Anticommutation bounds for Ising bonds with mixed axes on a strip of 10 edge-sharing triangles

With Pauli matrices X, Y, Z on 12 sites, H is the sum of
−3XᵢXⱼ on i–j = 1–3, 4–6, 5–6, 5–7, 6–8, 7–8, 7–9, 10–12
−ZᵢZⱼ on i–j = 2–3, 4–5, 6–7, 8–9, 10–11
−YᵢYⱼ on i–j = 1–2, 2–4, 3–4, 3–5, 8–10, 9–10, 9–11, 11–12
Bound its lowest eigenvalue E₀.

Bounds, including those on the stars' eigenvalues, are rounded outwards (lower ones down, upper ones up). Percentages come from the printed bounds.

The 21 terms alone give E₀ ≥ −8×3 − 13×1 = −37. If strings P anticommute in pairs, (Σ cP)² = Σ c². Split H into such groups, and add up their minima:
  −3X₁X₃ − Z₂Z₃ − Y₃Y₄ ≥ −√11
  −3X₄X₆ − Y₂Y₄ ≥ −√10
  −3X₅X₆ − Z₆Z₇ ≥ −√10
  −3X₅X₇ − Z₄Z₅ − Y₃Y₅ ≥ −√11
  −3X₆X₈ ≥ −3
  −3X₇X₈ − Z₈Z₉ − Y₈Y₁₀ ≥ −√11
  −3X₇X₉ − Y₉Y₁₁ ≥ −√10
  −3X₁₀X₁₂ − Z₁₀Z₁₁ − Y₁₁Y₁₂ ≥ −√11
  −Y₁Y₂ ≥ −1
  −Y₉Y₁₀ ≥ −1
So E₀ ≥ −4×√11 − 3×√10 − 3 − 2×1 ≥ −27.754.

Halving some terms between two groups does better:
  −1.5X₁X₃ − 0.5Z₂Z₃ − Y₁Y₂ ≥ −√3.5
  −1.5X₁X₃ − 0.5Z₂Z₃ − Y₃Y₄ ≥ −√3.5
  −3X₄X₆ − 0.5Z₄Z₅ − Y₂Y₄ ≥ −√10.25
  −3X₅X₆ − 0.5Z₄Z₅ − Y₃Y₅ ≥ −√10.25
  −3X₅X₇ − 0.5Z₆Z₇ ≥ −√9.25
  −3X₆X₈ − 0.5Z₈Z₉ − Y₈Y₁₀ ≥ −√10.25
  −3X₇X₈ − 0.5Z₆Z₇ ≥ −√9.25
  −3X₇X₉ − 0.5Z₈Z₉ − Y₉Y₁₁ ≥ −√10.25
  −1.5X₁₀X₁₂ − 0.5Z₁₀Z₁₁ − Y₉Y₁₀ ≥ −√3.5
  −1.5X₁₀X₁₂ − 0.5Z₁₀Z₁₁ − Y₁₁Y₁₂ ≥ −√3.5
So E₀ ≥ −4×√3.5 − 4×√10.25 − 2×√9.25 ≥ −26.373.

Or split H into stars, each with half of each of one site's bonds. Their lowest eigenvalues are at least −1.582 for {1,12}, −1.119 for {2,11}, −1.871 for {3,4,9,10}, −3.083 for {5,8} and −4.528 for {6,7}, so E₀ ≥ −28.108.

From above, take a stabilizer state with X₁X₃ = X₄X₆ = X₅X₆ = X₅X₇ = X₆X₈ = X₇X₉ = X₁₀X₁₂ = +1. Then X₇X₈ = X₅X₆·X₅X₇·X₆X₈ = +1. The other 13 terms average 0, as each anticommutes with one of these (Z₂Z₃ with X₁X₃, Z₄Z₅ with X₄X₆, Z₆Z₇ with X₄X₆, Z₈Z₉ with X₆X₈, Z₁₀Z₁₁ with X₁₀X₁₂, Y₁Y₂ with X₁X₃, Y₂Y₄ with X₄X₆, Y₃Y₄ with X₁X₃, …). So E₀ ≤ −8×3 = −24.

A Lanczos vector on 4096 states certifies E₀ ≤ −25.57009. Relative to that upper bound, the groups are 3.1% off, the stars 9.9% and the stabilizer state 6.1%. A moment bound minimizes ⟨H⟩ requiring only ⟨O†O⟩ ≥ 0, for O in the span of 1 and:
  the 36 single Paulis (28 moments after symmetry): no gain over −37
  the 21 terms, knowing only which anticommute (Lovász): E₀ ≥ −26.209, 2.5% off
  the terms, with their true products (99 moments): E₀ ≥ −26.209, 2.5% off
  + all strings on a site or bond (378 moments, 0.2 s): E₀ ≥ −25.840, 1.1% off
  + products of touching terms (677 moments, 0.7 s): E₀ ≥ −25.5749, 0.019% off
  + products of any two terms (2324 moments, 13 s): E₀ ≥ −25.5701, <0.001% off

Uncertified means of each type of term:
term | Lovász | last relaxation | a ground state
XX | 0.918 | 0.933 | 0.933
ZZ | 0.219 | 0.169 | 0.169
YY | 0.385 | 0.291 | 0.291